Delsarte–Yudin bounds for 63 particles on the sphere S²⁰ with the Gaussian core exp(−r²)

N = 63 classical particles lie on the unit sphere in ℝ²¹, and r is the chord between two. The energy E sums exp(−r²) over all 1953 pairs, and E₀ is its minimum.

Bounds are rounded outwards (lower ones down, upper ones up). Gaps come from the printed bounds.

With t = x·y = 1 − r²/2, a pair has f(t) = exp(2t − 2). The zonal polynomials of S²⁰ are P₁ = t, P₂ = (21t² − 1)/20, P₃ = (23t³ − 3t)/20, P₄ = (575t⁴ − 138t² + 3)/440, … By the addition theorem, each structure factor S_k = 1 + (2/63) Σ_pairs P_k(t) is a sum of squares. For h = Σ c_k P_k,
E = 1984.5 c₀ − 31.5 h(1) + Σ_pairs (f − h) + 31.5 Σ_(k≥1) c_k S_k,
so E₀ ≥ 1984.5 c₀ − 31.5 h(1) if h ≤ f and c₁, c₂, … ≥ 0.

Where should h touch f? The uniform moments are ⟨t^j⟩ = 0, 1/21, 0, 1/161, … If S₁ to S_m vanished, a particle's 62 partners would have Σ t^j = 63⟨t^j⟩ − 1 = −1, 2, −1, −14/23, … up to j = m. Rule m, the Gauss or Radau quadrature for these sums, puts w partners at each root t of a polynomial. As f's derivatives are nonnegative, its Hermite interpolant there is an h ≤ f. Each has c_k ≥ 0, and proves E₀ ≥ 31.5 Σ w f. The last column is the rule's own 1 + Σ w P_(m+1)(t), which no real configuration can make negative. All entries are calculated from the unrounded t and w.
m | polynomial | t (w) | f(t) | lower bound | S_(m+1)
1 | 62t + 1 | −0.016 (62) | 0.1310 | 255.9 | −2.1
2 | (t + 1)(61t − 1) | −1 (1.98), 0.016 (60.02) | 0.01832, 0.1398 | 265.52 | −1.1
3 | 41t² + 20t − 1 | −0.534 (6.62), 0.046 (55.38) | 0.04656, 0.1483 | 268.401 | 1.5
At m = 4, the rule has a root outside (−1, 1). Rule 3 has S₅ = 1.1, S₆ = 0.89, S₇ = 1.0, S₈ = 1.0, S₉ = 1.0, and nothing negative up to k = 16, so by duality those degrees add nothing.

For an explicit h of degree 3, round the nodes to −0.5, −0.5, 0, 0 (doubled where h is tangent). Calculated unrounded and shown to 8 decimals, f's divided differences are
order 0: 0.04978707, 0.04978707, 0.13533528, 0.13533528
order 1: 0.09957414, 0.17109643, 0.27067057
order 2: 0.14304459, 0.19914827
order 3: 0.11220737
h = 0.04978707 + 0.09957414(t + 0.5) + 0.14304459(t + 0.5)² + 0.11220737(t + 0.5)²t
= 0.13533528 + 0.27067057t + 0.25525196t² + 0.11220737t³
= 0.14749014 + 0.28530631 P₁ + 0.24309711 P₂ + 0.09757163 P₃.
Here f − h = (t + 0.5)²t² f⁽⁴⁾(ξ)/24 ≥ 0, h(1) = 0.77346519 and E₀ ≥ 268.33.

The best of 615 numerical descents has, numerically, 3 kinds of site (48 + 9 + 6), with t from −0.784 to 0.318. Its verified energy gives 268.401 ≤ E₀ ≤ 268.903. Random positions average 290.61, so the correlation energy (the amount that the upper bound saves) is 21.71. Relative to the correlation energy, the gap is 60% at degree 1, 16% at 2 and 2.3% at 3.

Of the remaining gap of 0.502, Σ (f − h) supplies 98.5% (all shares are uncertified, and from unrounded values). Here the trial's pairs are assigned to the relaxed optimum's nearest shell in t:
r | partners, relaxed | partners, trial | share of gap
1.382 | 55.4 | 57.9 | 79.7%
1.751 | 6.62 | 4.1 | 18.8%
The S_k supply 1.5%. Forbidding P_k at degree 3 adds the last column to the relative gap. A 0 means zero within the solvers' tolerance.
k | c_k | relaxed S_k | trial S_k | share of gap | loss
1 | 0.287 | 0 | 0 | 0% | 696%
2 | 0.247 | 0 | 0.00088 | 1.4% | 58%
3 | 0.0996 | 0 | 0.00021 | 0.1% | 13%

No slack term can exceed the gap, so a ground state has S₁ ≤ 0.502/(31.5c₁) ≤ 0.056, or |Σx| ≤ 1.9.